The mixture A₅B₃C in a one-dimensional trap, with contact forces

Five bosons A of mass 1, three bosons B of mass 6 and one particle C of mass 4 move in ℝ, each with p²/2m + ½mx² (ħ = ω = 1). A pair at distance r has V = 0 for AA, V = −0.3δ(r) for AB, V = 0.1δ(r) for AC, V = −0.2δ(r) for BB and V = −0.2δ(r) for BC. E is the ground-state energy.

Bounds, including those on the pairs' levels, are rounded outwards (lower ones down, upper ones up). The gap and percentages come from the printed numbers.

The total mass is 5 + 18 + 4 = 27. Post's identity makes H − 1/2 a sum of pair terms ½wp² + ½kr² + V, with k = mm′/27 and w = (m + m′)²/(27mm′). For gδ(r) the lowest level is η√(wk), where 2Γ(¾ − η/2)/Γ(¼ − η/2) = −γ and γ = g/(w³k)^¼.
pair | number | k | w | √(wk) | γ | η | level ≥
AA | 10 | 1/27 | 4/27 | 0.07407 | 0 | 0.5000 | 0.0370
AB | 15 | 2/9 | 49/162 | 0.2593 | −1.0713 | −0.4283 | −0.1111
AC | 5 | 4/27 | 25/108 | 0.1852 | 0.4830 | 0.7270 | 0.1346
BB | 3 | 4/3 | 4/27 | 0.4444 | −0.7794 | −0.1011 | −0.0450
BC | 3 | 8/9 | 25/162 | 0.3704 | −0.8366 | −0.1602 | −0.0594
So E ≥ 0.5 + 10 × 0.0370 − 15 × 0.1111 + 5 × 0.1346 − 3 × 0.0450 − 3 × 0.0594 = −0.4367.

The internal kinetic energy of A₅ and B₃ can be reshared, since any normalized mix of pᵢ − P/N, pⱼ − P′/N′ and two species' relative momentum is conjugate to r, with P and P′ their total momenta. A share s from N bosons of total mass M gives like pairs w = 4s/M, and n unlike pairs √w = Σ√(s(N − 1)²/Mn) + √((M + M′)²/27MM′n). A gives 0.042 (was 5/27) to AA, 0.927 (was 2/3) to AB and 0.031 (was 4/27) to AC; B gives 0.216 (was 5/27) to AB, 0.634 (was 2/3) to BB and 0.15 (was 4/27) to BC (40 ms to optimize).
pair | w, rounded down | √(wk) | γ | η | level ≥
AA | 0.042 × 4/5 ≥ 0.033600 | 0.03528 | 0 | 0.5000 | 0.0176
AB | [√(0.927 × 16/75) + √(0.216 × 2/135) + √(529/36450)]² ≥ 0.38656 | 0.2931 | −0.8913 | −0.2190 | −0.0642
AC | [√(0.031 × 16/25) + √(3/100)]² ≥ 0.098633 | 0.1209 | 0.9158 | 0.8699 | 0.1051
BB | 0.634 × 2/9 ≥ 0.14088 | 0.4334 | −0.8094 | −0.1318 | −0.0572
BC | [√(0.15 × 2/27) + √(121/1458)]² ≥ 0.15483 | 0.3710 | −0.8345 | −0.1580 | −0.0587
Now E ≥ 0.5 + 10 × 0.0176 − 15 × 0.0642 + 5 × 0.1051 − 3 × 0.0572 − 3 × 0.0587 = −0.1092.

From above take exp(−½Σar²), with a = 0.043 for AA, 0.42 for AB, 0.12 for AC, 2.3 for BB and 1.5 for BC. A pair has ⟨r²⟩ = (1/2)R and ⟨δ⟩ = 1/√(πR), where R is its resistance in a network of conductances a. Modes within A have stiffness 5 × 0.043 + 3 × 0.42 + 1 × 0.12 = 1.595 and within B have stiffness 5 × 0.42 + 3 × 2.3 + 1 × 1.5 = 10.5. Energies are rounded up.
pair | R | (1/4)a(1/m + 1/m′) | (1/4)kR | ⟨V⟩ | all such pairs
AA | 2/1.595 ≈ 1.254 | 0.0215 | 0.0117 | 0 | 0.3320
AB | (4/5)/1.595 + (2/3)/10.5 + 1/6.829 ≈ 0.7115 | 0.1225 | 0.0396 | −0.2006 | −0.5775
AC | (4/5)/1.595 + 1/3.225 ≈ 0.8116 | 0.0375 | 0.0301 | 0.0627 | 0.6515
BB | 2/10.5 ≈ 0.1905 | 0.1917 | 0.0635 | −0.2585 | −0.0099
BC | (2/3)/10.5 + 1/5.048 ≈ 0.2616 | 0.1563 | 0.0582 | −0.2206 | −0.0183
With the centre of mass, E ≤ 0.8778.

So −0.1092 ≤ E ≤ 0.8778. The gap 0.9870 is 21% of the trial state's Σ|⟨V⟩| = 4.76, and resharing closed 25% of Post's. Gaussians of the unrounded widths overshoot the reshared levels by totals of 0.0080 for AA, 0.5854 for AB, 0.0904 for AC, 0.1413 for BB and 0.1328 for BC, leaving 0.0291 for the trial state's extra kinetic energy and rounding. Attraction wins, as E is below the free 4.5. Without the trap this state has internal energy −0.848 or less, so some of the atoms bind by themselves.

Changing only AB gives:
V for AB | A's share to AB | Post | reshared | upper
0.3δ(r) | 0.7 | 4.771 | 4.820 | 5.664
−0.15δ(r) | 0.836 | 1.717 | 1.792 | 2.280
−0.6δ(r) | 0.984 | −7.499 | −5.457 | −2.644